A relativistic kinetic energy with a quartic potential on the line

(a) A particle on the line has H = √(p² + M²) + V with M = 0 and V = x⁴/4 − x²/4 + |x|/4 (ħ = c = 1). Enclose its lowest energy E₀.
(b) As in (a), with V = x⁴/2 − x²/4 + |x|/4.
(c) As in (a), with V = 9x⁴ − x²/4 + |x|/4.

Bounds are rounded outwards (lower ones down, upper ones up). Gaps and percentages come from the rounded numbers as printed.

(a) As e^(−t|p|) preserves positivity, Barta's |p| ≥ (|p|φ)/φ holds for φ > 0. On the Poisson kernel b(b² + x²)^(−1), |p| acts as −∂/∂b. Take x > 0, since all terms are even.

φ = (4 + x²)^(−1) gives |p| ≥ (2 − x²/2)/(4 + x²). With U = V + (2 − x²/2)/(4 + x²),
  (x² + 4)(U − 1/2) = x⁶/4 + 3x⁴/4 + x³/4 − 2x² + x = x(x − 3/4)²(x³/4 + 3x²/8 + 75x/64 + 16/9) + 11x³/576 + 23x²/3072 ≥ 0
so E₀ ≥ 1/2 = 0.5.

Upper bound. The state ψ = e^(−a²x²/2) has ⟨H⟩ = a/√π + 3/(16a⁴) − 1/(8a²) + 1/(4√π·a). That is least near a = 1.03, and a = 1 gives E₀ ≤ 1/√π + 3/16 − 1/8 + 1/(4√π) = 1/16 + 5/(4√π) < 0.768.

So 0.500 ≤ E₀ ≤ 0.768, a gap of 35% of the height above M + min V (0.762). Numerically (uncertified) E₀ ≈ 0.7616. On the same scale the lower bound misses it by 34%, and the upper by 0.84%.

(b) φ = (9/4 + x²)^(−1) gives |p| ≥ (3/2 − 2x²/3)/(9/4 + x²). With U = V + (3/2 − 2x²/3)/(9/4 + x²),
  (4x² + 9)(U − 7/12) = 2x⁶ + 7x⁴/2 + x³ − 29x²/4 + 9x/4 + 3/4 = x(x − 2/3)²(2x³ + 8x²/3 + 37x/6 + 217/27) + (235/324)(x − 1)² + 125x/972 + 2/81 ≥ 0
so E₀ ≥ 7/12 > 0.583.

Upper bound. The state ψ = e^(−a²x²/2) has ⟨H⟩ = a/√π + 3/(8a⁴) − 1/(8a²) + 1/(4√π·a). That is least near a = 1.20, and a = 5/4 gives E₀ ≤ 5/(4√π) + 96/625 − 2/25 + 1/(5√π) < 0.892.

So 0.583 ≤ E₀ ≤ 0.892, a gap of 35% of the height above M + min V (0.883). Numerically (uncertified) E₀ ≈ 0.8834. On the same scale the lower bound misses it by 34%, and the upper by 0.97%.

(c) φ = (16/25 + x²)^(−1) gives |p| ≥ (4/5 − 5x²/4)/(16/25 + x²). With U = V + (4/5 − 5x²/4)/(16/25 + x²),
  (25x² + 16)(U − 1) = 225x⁶ + 551x⁴/4 + 25x³/4 − 241x²/4 + 4x + 4 = (x − 2/5)²(225x⁴ + 180x³ + 3475x²/16 + 150x + 25) + 457x⁴/16 + 6x³/5 ≥ 0
so E₀ ≥ 1.

Upper bound. The state ψ = e^(−a²x²/2) has ⟨H⟩ = a/√π + 27/(4a⁴) − 1/(8a²) + 1/(4√π·a). That is least near a = 2.17, and a = 7/3 gives E₀ ≤ 7/(3√π) + 2187/9604 − 9/392 + 3/(28√π) < 1.582.

So 1.000 ≤ E₀ ≤ 1.582, a gap of 37% of the height above M + min V (1.56). Numerically (uncertified) E₀ ≈ 1.5582. On the same scale the lower bound misses it by 36%, and the upper by 1.5%.